Ground-state bootstrap of a Kerr oscillator with two- and four-photon driving

A bosonic mode a has, with no cut-off on the number of quanta,
  H = a†²a² − 0.25(a†² + a²) − 0.1(a†⁴ + a⁴) + 0.1(a†³a + a†a³).
Bound its lowest eigenvalue E₀ on both sides.

Bounds, including derived ones, are rounded outwards (lower ones down, upper ones up). Widths and growth factors come from the printed numbers, and keep two significant digits.

Means are taken in a ground state, averaged over a → −a and complex conjugation, so they are real. The equation of motion is
  [a, H] = −0.4a†³ + 0.3a†²a + 2a†a² + 0.1a³ − 0.5a†
For y(m, n) = ⟨a†ᵐaⁿ⟩, stationarity is the recursion
  0.4n y(m + 3, n − 1) + 0.1(m − 3n) y(m + 2, n) + 2(m − n) y(m + 1, n + 1) + 0.1(3m − n) y(m, n + 2) − 0.4m y(m − 1, n + 3) + 0.6n(n − 1) y(m + 2, n − 2) − 0.1n(3n − 8) y(m + 1, n − 1) + (m − n)(m + n − 1) y(m, n) + 0.1m(3m − 8) y(m − 1, n + 1) − 0.6m(m − 1) y(m − 2, n + 2) + 0.4n(n − 2)(n − 1) y(m + 1, n − 3) − 0.05n(n − 1)(2n − 9) y(m, n − 2) + 0.05m(m − 1)(2m − 9) y(m − 2, n) − 0.4m(m − 2)(m − 1) y(m − 3, n + 1) + 0.1n(n − 3)(n − 2)(n − 1) y(m, n − 4) − 0.1m(m − 3)(m − 2)(m − 1) y(m − 4, n) = 0
Some of its first cases, as ⟨[O, H]⟩ = 0, are
  O = a²: 0.2⟨a⁴⟩ + 3.2⟨a†a³⟩ + 0.6⟨a†²a²⟩ + 0.8⟨a²⟩ − 0.4⟨a†a⟩ − 0.5 = 0
  O = a†a³: 0.4⟨a⁶⟩ + 2.8⟨a†²a⁴⟩ + 0.8⟨a†³a³⟩ + 0.5⟨a⁴⟩ + 2.4⟨a†a³⟩ + 0.3⟨a†²a²⟩ − 2.4⟨a²⟩ − 0.9⟨a†a⟩ = 0
  O = a⁴: 0.4⟨a⁶⟩ + 8⟨a†a⁵⟩ + 1.2⟨a†²a⁴⟩ − 1.6⟨a†³a³⟩ + 12⟨a⁴⟩ + 1.6⟨a†a³⟩ − 7.2⟨a†²a²⟩ − 0.6⟨a²⟩ − 9.6⟨a†a⟩ − 2.4 = 0
  O = a†a⁵: 0.4⟨a⁸⟩ + 0.2⟨a†a⁷⟩ + 8⟨a†²a⁶⟩ + 1.4⟨a†³a⁵⟩ − 2⟨a†⁴a⁴⟩ + 0.5⟨a⁶⟩ + 20⟨a†a⁵⟩ + 3.5⟨a†²a⁴⟩ − 12⟨a†³a³⟩ + ⟨a†a³⟩ − 24⟨a†²a²⟩ − 12⟨a†a⟩ = 0
No operator lowers the ground energy, so ⟨O†[H, O]⟩ ≥ 0:
  O = a: 0.4⟨a⁴⟩ − 0.4⟨a†a³⟩ − 2⟨a†²a²⟩ + 0.5⟨a²⟩ ≥ 0
  O = a†: −0.4⟨a⁴⟩ + 0.4⟨a†a³⟩ + 2⟨a†²a²⟩ + 0.1⟨a²⟩ + 4⟨a†a⟩ ≥ 0
  O = a†a: 1.6⟨a⁴⟩ − 0.4⟨a†a³⟩ + ⟨a²⟩ ≥ 0
  O = a²: 0.8⟨a†a⁵⟩ − 0.8⟨a†²a⁴⟩ − 4⟨a†³a³⟩ + 1.2⟨a⁴⟩ + 0.4⟨a†a³⟩ − 2⟨a†²a²⟩ + 0.5⟨a²⟩ ≥ 0
  O = a†²: −0.8⟨a†a⁵⟩ + 0.8⟨a†²a⁴⟩ + 4⟨a†³a³⟩ − 2.8⟨a⁴⟩ + 3.6⟨a†a³⟩ + 26⟨a†²a²⟩ + 2.3⟨a²⟩ + 32⟨a†a⟩ + 4 ≥ 0

For a short certificate, H equals −0.0863 + v†Gv, where the positive pivots of G's Gaussian elimination show that it is a sum of squares:
  v = (a², a†a, a†², 1), G = [0.97337, 0.11233, −0.1, −0.2512; 0.11233, 0.01613, −0.01233, −0.029065; −0.1, −0.01233, 0.0105, 0.02586; −0.2512, −0.029065, 0.02586, 0.0653], pivots ≈ 0.97, 0.0032, 2.9×10⁻⁵, 4.3×10⁻⁴
So E₀ ≥ −0.0863.

By themselves, squares O†O with O above degree 2 add nothing, since their leading terms can't cancel. They count in the rows that impose both ⟨O†O⟩ ≥ 0 and ⟨O†[H, O]⟩ ≥ 0. The table has the least and greatest ⟨H⟩ that the constraints allow, for all O up to a degree, from exactly checked semidefinite duals. The width between them is relative to 0.0232, the best upper bound's gain over the best coherent state, whose energy is about −0.0625.

constraints | free moments | lower | upper | width | seconds
squares only | 5 | −0.085738057 | none | — | 0.02
both, degree 2 | 6 | −0.085738057 | −0.0156 | 3.0 | 0.04
both, degree 3 | 8 | −0.0857379725 | −0.0820 | 0.16 | 0.07
both, degree 4 | 10 | −0.0857379705 | −0.0838 | 0.084 | 0.1
both, degree 5 | 12 | −0.0857379705 | −0.0857379700 | 2.2×10⁻⁸ | 0.2

A trial state with 70 oscillator states gives E₀ ≤ −0.0857379704. With constraints left out at degree 4, and a looser tolerance that alone can cost up to 3×10⁻¹⁰, each bound's distance from the opposite end of the best interval, [−0.0857379705, −0.0857379704], grows by the factor in brackets:

restriction | lower | upper
O above degree 2 only annihilates | −0.085737998 (×280) | −0.0206 (×34)
O above degree 2 has at most one creation operator | −0.0857379751 (×47) | −0.0653 (×11)
⟨O†[H, O]⟩ ≥ 0 only to degree 3, stationarity kept | −0.0857379707 (×3.0) | −0.0838 (×1.0)
⟨O†O⟩ only to degree 3 | −0.0857379711 (×7.0) | −0.0820 (×1.9)

With ⟨H⟩ at most the trial state's energy, the constraints bound other means, beside uncertified values.

mean of | certified at degree 4 | an optimum with squares only
a†a | [0.07222, 0.07223] | 0.072
a†²a² | [0.08954, 0.08955] | 0.090
a†² + a² | [0.55645, 0.55646] | 0.56

The best coherent state, rounded to a = 0.5, gives E₀ ≤ −0.0625. On the Fock states |0⟩, |2⟩, |4⟩, |6⟩,
  H = [0, −0.25√2, −0.2√6, 0; −0.25√2, 2, −0.1√3, −0.6√10; −0.2√6, −0.1√3, 12, 0.15√30; 0, −0.6√10, 0.15√30, 30],
and the vector (1, 0.18, 0.04, 0.01) gives E₀ ≤ −0.08523. The ratio ⟨a†²a²⟩/⟨a†a⟩² is in [17.1625, 17.1693], so the quanta are bunched. The variance of i(a† − a) is in [0.5879, 0.5881], below the vacuum's 1.